Five particles with a power-law potential in two dimensions: the lowest level of each permutation symmetry

Five particles of equal mass move in the two-dimensional continuum at zero total momentum, with H = Σpᵢ²/2m + Σv(rᵢⱼ) over 10 pairs and v(r) = r⁶. Units are ħ = m = 1. Functions of their positions are sorted by Young diagrams, from the symmetric [5] to the antisymmetric [1,1,1,1,1]. Bound the bottom E of the spectrum for each diagram. Which orderings follow?

Bounds and ranges are rounded outwards (lower ends down, upper ends up). Gaps come from the printed numbers.

Pairs. At zero total momentum H is the sum over pairs of ap² + v with a = 2/5 (Hall–Post), so an even pair is above that operator's lowest even level, and an odd pair above its lowest odd one. These are at least 1.312 and 3.167. On average, even pairs outnumber odd ones by the diagram's content, Σ(column − row).
Stars. H is also half the sum, over each choice of a central particle, of the others moving independently around it in ap² + v with a = 1/4 (Lévy-Leblond). They must fill its levels as if each column of the diagram were one kind of fermion. Let Fₙ be the sum of the lowest n states; labels such as 1p count the levels within a partial wave. A column of length n then contributes [(5 − n)Fₙ + nFₙ₋₁]/2. The lowest states are at or above 0.922 (1s), 2.226 (1p ×2) and 3.826 (1d ×2).
diagram | content | even, odd pairs | pairs: E ≥
[5] | 10 | 10, 0 | 13.12
[4,1] | 5 | 7.5, 2.5 | 17.75
[3,2] | 2 | 6, 4 | 20.54
[3,1,1] | 0 | 5, 5 | 22.39
[2,2,1] | −2 | 4, 6 | 24.25
[2,1,1,1] | −5 | 2.5, 7.5 | 27.03
[1,1,1,1,1] | −10 | 0, 10 | 31.67
Stars beat pairs for none of these; for [1,1,1,1,1] they give 2.5 F₄ ≥ 23.00.

Upper bounds come from one determinant for each column, a product that has exactly that symmetry because the columns fill nested sets of oscillator orbitals, the lowest being exp(−r²/2s), filled in the order x, y, xx, xy, …. With Q quanta, their internal kinetic energy is (Q + 4)/2s, and their potential energy is a sum of Talmi integrals Iₖ, the means of v in the densities r²ᵏ exp(−r²/2s). As v is convex in r², any tangent α + λr² lies below it, and that solvable problem bounds E from the same side (envelope theory). The gap to the best lower bound is relative to the trial state's kinetic energy.
diagram | Q | ⟨V⟩ | s | E ≤ | envelope: E ≥ | gap
[5] | 0 | 10I₀ | 0.193 | 13.82 | 8.82 | 6.8%
[4,1] | 1 | (15/2)I₀ + (5/2)I₁ | 0.177 | 18.79 | 12.33 | 7.4%
[3,2] | 2 | (23/4)I₀ + (7/2)I₁ + (3/4)I₂ | 0.166 | 24.06 | 16.21 | 19%
[3,1,1] | 2 | 5I₀ + 5I₁ | 0.17 | 23.55 | 16.21 | 6.6%
[2,2,1] | 3 | (7/2)I₀ + (11/2)I₁ + I₂ | 0.162 | 28.85 | 20.43 | 21%
[2,1,1,1] | 4 | (19/8)I₀ + (15/2)I₁ − (17/8)I₂ + (9/4)I₃ | 0.149 | 35.76 | 24.96 | 33%
[1,1,1,1,1] | 6 | (79/8)I₁ − (19/4)I₂ + (39/8)I₃ | 0.14 | 47.51 | 34.88 | 35%

What follows. The bounds order 18 of the 21 pairs of diagrams, through chains of these steps: [5] is below [4,1]; [4,1] is below [3,2] and [3,1,1]; [3,2] and [3,1,1] are below [2,2,1] and [2,1,1,1]; [2,2,1] is below [1,1,1,1,1]. The step from [5] to [4,1] costs between 3.9 and 5.7.